Slowest relaxation of a stirred mixture of 3 species

N particles react by
2A ⇌ A + B, k = 2 forward, 2 back
A + B ⇌ 2B, k = 1 forward, 1 back
A + B ⇌ B + C, k = 1 forward, 1 back
A + C ⇌ 2B, k = 1 forward, 1 back
2B ⇌ 2C, k = 1 forward, 1 back
B + C ⇌ 2C, k = 1 forward, 1 back
at rates k·nn′/N, or k·n(n − 1)/N for like reactants. Bound the master equation's least nonzero decay rate Δ, over all compositions, as N → ∞.

All bounds are rounded outwards (lower ones down, upper ones up). The percentage width comes from the printed bounds.

Write dp/dt = −Hp/N. Detailed balance holds at A:B:C = 1:1:1, so H is similar to a sum of positive terms hᵢⱼ, one for each pair of particles. Two particles: H = [[4,−2,0,0,0,0], [−4,4,0,−2,−1,0], [0,0,1,−2,0,0], [0,−1,−1,6,0,−2], [0,−1,0,0,2,−2], [0,0,0,−2,−1,4]] on AA,AB,AC,BB,BC,CC. So a pair term has norm at most 8.304.

Upper bounds. The fractions obey a′ = −2a² − ac + 2b² + bc, b′ = 2a² − ab + 2ac − 5b² − bc + 3c², c′ = ab − ac + 3b² − 3c². Near an equilibrium, linear observables are eigenfunctions up to an error of order 1/√N, so each nonzero eigenvalue x of the linearized dynamics is at least Δ. Its matrix is minus the Jacobian. For example, by composition A:B:C,
1:1:1 has [[5,−5,0], [−5,12,−7], [0,−7,7]]/3, x(3x² − 24x + 35) = 0, so Δ ≤ (12 − √39)/3 ≤ 1.91834.

Lower bounds. H² sums products of pair terms that coincide (≥ 0), share one particle (T) or are disjoint (R ≥ 0). If T + tR ≥ κH for n particles and some fixed t, averaging over the n-subsets of N particles gives T + tR(n − 3)/(N − 3) ≥ κH(N − 2)/(n − 2). For large N the left side is at most H², so Δ ≥ κ/(n − 2). For n = 3, κ is the least generalized eigenvalue away from the zero mode. On the class of connected states on which H acts:
AAA,AAB,AAC,ABB,ABC,ACC,BBB,BBC,BCC,CCC: H = [[12,−4,0,0,0,0,0,0,0,0], [−12,12,0,−6,−1,0,0,0,0,0], [0,0,6,−2,−2,0,0,0,0,0], [0,−6,−2,14,0,−2,−6,−2,0,0], [0,−2,−4,0,7,−2,−6,−2,−2,0], [0,0,0,−2,−1,6,0,−2,0,0], [0,0,0,−2,−1,0,18,0,−2,0], [0,0,0,−2,−1,−2,0,10,−2,−6], [0,0,0,0,−1,0,−6,−2,8,−6], [0,0,0,0,0,0,0,−2,−2,12]], T = [[120,−64,0,20,2,0,0,0,0,0], [−192,152,12,−104,−13,8,30,10,2,0], [0,12,18,−26,−10,4,24,4,0,0], [60,−104,−26,158,15,−16,−132,−32,10,12], [12,−26,−20,30,34,−14,−96,−6,−6,6], [0,8,4,−16,−7,18,18,−12,6,0], [0,10,8,−44,−16,6,222,4,−30,12], [0,10,4,−32,−3,−12,12,68,−16,−60], [0,2,0,10,−3,6,−90,−16,58,−72], [0,0,0,4,1,0,12,−20,−24,102]], κ = 1.721
So Δ ≥ 1.72.

Lower bounds on Δ as n grows. Knabe's version uses only the n-particle gap ε and the pair term's norm, and the other columns are κ/(n − 2):
n | largest matrix | gap ε of H ≥ | Knabe (ε − 8.304)/(n − 2) | t = 0 | t = 1 | t = 100 | seconds
3 | 10 | 3.704 | none | 1.72 | 1.72 | 1.72 | 0.02
4 | 15 | 5.663 | none | 1.77 | 1.80 | 1.9123 | 0.02
5 | 21 | 7.589 | none | 1.79 | 1.838 | 1.9153 | 0.03
7 | 36 | 11.43 | 0.6252 | 1.828 | 1.867 | 1.9168 | 0.03
10 | 66 | 17.18 | 1.1095 | 1.854 | 1.884 | 1.91747 | 0.04
15 | 136 | 26.78 | 1.42 | 1.875 | 1.897 | 1.91783 | 0.1
25 | 351 | 45.96 | 1.63 | 1.892 | 1.906 | 1.91804 | 0.6

So 1.91804 ≤ Δ ≤ 1.91834, a width of 0.016% of the upper bound. A worst state (uncertified) at n = 25, t = 100 has mean composition 34:32:34%, against 33:33:33% (100% in all before rounding) for the best equilibrium above.